Quantum Max Cut on a triangular antiprism, with weights

On 6 qubits, hᵢⱼ = (1 − SWAPᵢⱼ)/2 projects on a singlet. Bound the top eigenvalue λ of Σ w hᵢⱼ over the 12 edges:
w = 2 on 1–3, 1–5, 3–6, 5–6
w = 1 on 1–2, 1–4, 2–3, 2–5, 2–6, 3–4, 4–5, 4–6

Bounds are rounded outwards (lower ones down, upper ones up). Percentages come from the printed bounds, and the share of λ that the matching achieves is rounded down.

Any state's score bounds λ from below. A maximum cut, {1,2,4,6} | {3,5}, misses 1–2, 1–4, 2–6, 4–6, and scores 12/2 as a product state. Singlets on the matching 1–5, 3–6 leave 1/4 on the other edges, and score 4 + 12/4 = 7.

From above, a star of d edges has Σh ≤ (d+1)/2, so the positive parts of 2⟨h⟩ − 1 form a fractional matching. Its dual, yᵢ + yⱼ ≥ w with y = 1 on {1,3,5,6} (0 elsewhere), gives λ ≤ (16 + 4)/2 = 10.

Squares of Hermitian operators are nonnegative, and expand by h² = h and {hᵢⱼ, hᵢₖ} = (hᵢⱼ + hᵢₖ − hⱼₖ)/2. Images are under the 16 symmetries generated by (3 5), (2 4) and (1 3)(5 6).
  (7 − 2(h₁₂ + h₁₄) − 4(h₁₃ + h₁₅))² = 49 − 14(h₁₂ + h₁₄) − 24(h₁₃ + h₁₅) − 4(h₂₃ + h₂₅ + h₃₄ + h₄₅) − 2h₂₄ − 8h₃₅, weight 3, 4 images
  (9 − 3(h₁₂ + h₁₄) − 5(h₁₃ + h₁₅))² = 81 − 25.5(h₁₂ + h₁₄) − 37.5(h₁₃ + h₁₅) − 7.5(h₂₃ + h₂₅ + h₃₄ + h₄₅) − 4.5h₂₄ − 12.5h₃₅, weight 2, 4 images
The weighted sum is ≥ 0, with constant 4×3×49 + 4×2×81 = 1236. Dropping non-edges, each coefficient of −h should reach 147w:
  8 edges like 1–2: 3×14 + 2×3×4 + 2×25.5 + 2×2×7.5 = 147
  1–3, 1–5, 3–6, 5–6: 2×3×24 + 2×2×37.5 = 294
So λ ≤ 1236/147 < 8.4082.

Diagonalization certifies 7.99999 ≤ λ ≤ 8.00001. Measured from the lower end, the stars are 25% off and these squares 5.1%. At level k of a hierarchy, a semidefinite program finds the best sum of squares of degree-k polynomials in Paulis or swaps:
  Pauli level 1 (4 moments): λ ≤ 10.7501, 34% off
  swap level 1 (12 moments): λ ≤ 8.2512, 3.1% off
  Pauli level 2 (12 moments): λ ≤ 8.1794, 2.2% off
  swap level 2 (16 moments): λ ≤ 8.00001, <0.001% off

Uncertified ⟨h⟩ at swap level 1 (in brackets, one of several top eigenstates, symmetrized), for one edge of each symmetry class: 0.34 (0.49) on 1–2, 0.70 (0.51) on 1–3. The relaxation puts 4.126 on the 10 pairs within {1,2,3,5,6}, where a total spin ≥ 1/2 allows (5 − 1)(5 + 3)/8 = 4. That constraint with its symmetry images gives 8.00001, closing over 99% of the gap.

Total spin 3 scores 0. For each lower total spin S, the top eigenvalue, and its bound from swap level 1 with ⟨hS²⟩ = S(S+1)⟨h⟩ imposed:
  S = 2, irrep [5,1], dimension 6 − 1 = 5: 5; bound 5.001
  S = 1, irrep [4,2], dimension 15 − 6 = 9: 8; bound 8.001
  S = 0, irrep [3,3], dimension 20 − 15 = 5: 8; bound 8.001
Only S = 0 and 1 have bounds reaching λ.

By the printed squares alone, the matching achieves 7/8.4082 ≥ 83.2% of λ.